A ground-state bootstrap for a spin-½ chain with XXZ, XX and XZ terms

Each site n ∈ ℤ has a spin ½, with Pauli matrices Xₙ, Yₙ, Zₙ, and

H = Σₙ [−XₙXₙ₊₁Zₙ₊₂ + 0.5 XₙXₙ₊₁ − 0.5 XₙZₙ₊₁].

Without a trial state, bound ⟨XₙXₙ₊₁Zₙ₊₂⟩ and the energy per site, e, in every translation-invariant ground state.

Bounds are rounded outwards (lower ones down, upper ones up). Widths and percentages come from the printed bounds.

A ground state is stationary and no local operator A can lower its energy, so ⟨[H, A]⟩ = 0 and ⟨A†[H, A]⟩ ≥ 0. Here

[H, Xₙ] = 2i(−0.5Xₙ₋₁Yₙ − Xₙ₋₂Xₙ₋₁Yₙ),
[H, Yₙ] = 2i(0.5Xₙ₋₁Xₙ + 0.5Xₙ₋₁Zₙ + 0.5ZₙXₙ₊₁ − 0.5ZₙZₙ₊₁ + Xₙ₋₂Xₙ₋₁Xₙ − Xₙ₋₁ZₙZₙ₊₁ − ZₙXₙ₊₁Zₙ₊₂),
[H, Zₙ] = 2i(−0.5Xₙ₋₁Yₙ − 0.5YₙXₙ₊₁ + 0.5YₙZₙ₊₁ + Xₙ₋₁YₙZₙ₊₁ + YₙXₙ₊₁Zₙ₊₂).

A semidefinite program over locally translation-invariant density matrices on four spins gives only ⟨XₙXₙ₊₁Zₙ₊₂⟩ ≥ −0.708. Each line adds one equation, or the real part of one inequality, rescaled and with its strings translated to the origin. It was picked for its gain and brevity, from up to 12 violated ones tried at that step. Its value at the previous optimum and the program's new bound follow. Any last steps that gained almost nothing are left out.
- A = X₂ + 2iX₁Y₂: ⟨8X₁ + 8X₁X₂ − 13X₁Z₂ − 34X₁X₂Z₃⟩ ≤ −4 (was 24.04), and now ⟨XₙXₙ₊₁Zₙ₊₂⟩ ≥ −0.235.
- A = 2Z₁ + 2iY₁X₂ − Z₁X₂: ⟨6X₁ + 8Z₁ − 9X₁X₂ − 4X₁X₃ − 4X₁Z₃ + 2X₁X₂X₃ + 17X₁X₂Z₃⟩ ≥ 4 (was −10.46), and now ⟨XₙXₙ₊₁Zₙ₊₂⟩ ≥ −0.190.
- A = Y₂ − 2iX₁X₂ − Y₁X₂: ⟨4X₁ + Z₁ − 4X₁X₂ − 9X₁Z₂ − 25X₁X₂Z₃ + X₁Z₂Z₃ + Y₁Y₂X₃ − Y₁Y₂Z₃ + 2X₁X₂X₃Z₄ − 2Y₁Y₂X₃Z₄⟩ ≤ −4 (was 3.56), and now ⟨XₙXₙ₊₁Zₙ₊₂⟩ ≥ −0.053.
- A = Y₁ + iZ₁ + iZ₁Z₂: ⟨2X₁ − 2Z₁ − 2X₁X₂ + X₁Z₂ − 2X₁Z₃ + 12X₁X₂Z₃⟩ ≥ 2 (was 0.58), and now ⟨XₙXₙ₊₁Zₙ₊₂⟩ ≥ −0.037.

Starting afresh from ⟨XₙXₙ₊₁Zₙ₊₂⟩ ≤ 0.708:
- A = Y₁Z₂: ⟨Z₁ + 2X₁Z₂ − X₁X₂Z₃ − X₁Z₂Z₃ + Y₁Y₂X₃ − Y₁Y₂Z₃ − 2X₁X₂X₃Z₄ − 2Y₁Y₂X₃Z₄⟩ = 0 (was −0.71), and still ⟨XₙXₙ₊₁Zₙ₊₂⟩ ≤ 0.708.
- A = Y₁: ⟨X₁X₂ + X₁Z₂ + Z₁X₂ − Z₁Z₂ + 2X₁X₂X₃ − 2X₁Z₂Z₃ − 2Z₁X₂Z₃⟩ = 0 (was −0.50), and now ⟨XₙXₙ₊₁Zₙ₊₂⟩ ≤ 0.704.

Starting afresh from e ≤ 1.050:
- A = 2Y₂ − iZ₂ − 2iX₁Z₂: ⟨12X₁ − 20Z₁ + 18X₁X₂ − 33X₁Z₂ + 8X₁X₃ − 16X₁Z₃ + 4X₁X₂X₃ − 56X₁X₂Z₃ − 16X₁X₃Z₄ − 8X₁X₂X₃Z₄⟩ ≤ −8 (was 99.22), and now e ≤ 0.235.
- A = 2Z₁Y₂ + iZ₁Z₂: ⟨2X₁ − 2Z₁ − 5X₁X₂ − X₁Z₂ + 2X₁X₂X₃ + 6X₁X₂Z₃⟩ ≥ 0 (was −5.73), and now e ≤ 0.190.
- A = Y₁Z₂ − Z₁Y₂ + iZ₁Z₂: ⟨3X₁X₂ − 5X₁Z₂ − 2X₁X₃ + 3X₁Z₃ − 5X₁X₂Z₃ + 2X₁X₃Z₄ + 2X₁X₂X₃Z₄⟩ ≤ 0 (was 3.75), and now e ≤ 0.042.

The state may be averaged over complex conjugation and over the Pauli strings that commute with H, which settles many equations. With the remaining ones that fit the window (for single strings A within it), and the inequalities of all A on k adjacent spins, the bounds are as follows. Widths are those of e, relative to the estimate |e| ≈ 0.8415 from the trial state below.

spins | k | equations | ⟨XₙXₙ₊₁Zₙ₊₂⟩ | e | width / |e| | time
3 | 1 | 1 | −0.196 to 1 | −1.122 to 0.158 | 152% | 0.07 s
4 | 2 | 6 | 0.163 to 0.703 | −0.895 to −0.178 | 85% | 0.2 s
5 | 3 | 28 | 0.337 to 0.525 | −0.84521 to −0.644 | 24% | 2 s
6 | 3 | 121 | 0.346 to 0.506 | −0.844 to −0.657 | 22% | 26 s

A matrix-product state of bond dimension 32 has ⟨XₙXₙ₊₁Zₙ₊₂⟩ = 0.3871 and proves e ≤ −0.8415. On five spins:

conditions | ⟨XₙXₙ₊₁Zₙ₊₂⟩
equations only | −0.565 to 0.565
equations, k = 1 | −0.166 to 0.565
equations, k = 2 | 0.171 to 0.565
equations, k = 3 | 0.337 to 0.525
e ≤ −0.8415 only | 0.358 to 0.455
equations, k = 3, e ≤ −0.8415 | 0.381 to 0.423

The interval from commutators, of width 0.188, is 1.9 times wider than the one from the trial energy, of width 0.097. On five spins positivity alone gives e ≥ −0.84718, and commutators raise that to −0.84521, closing about 35% of its gap to −0.8415. Without a trial state, the best bounds are 0.346 ≤ ⟨XₙXₙ₊₁Zₙ₊₂⟩ ≤ 0.506 and −0.844 ≤ e ≤ −0.657. They come from the first table's row for six spins. The programs' certificates are not printed.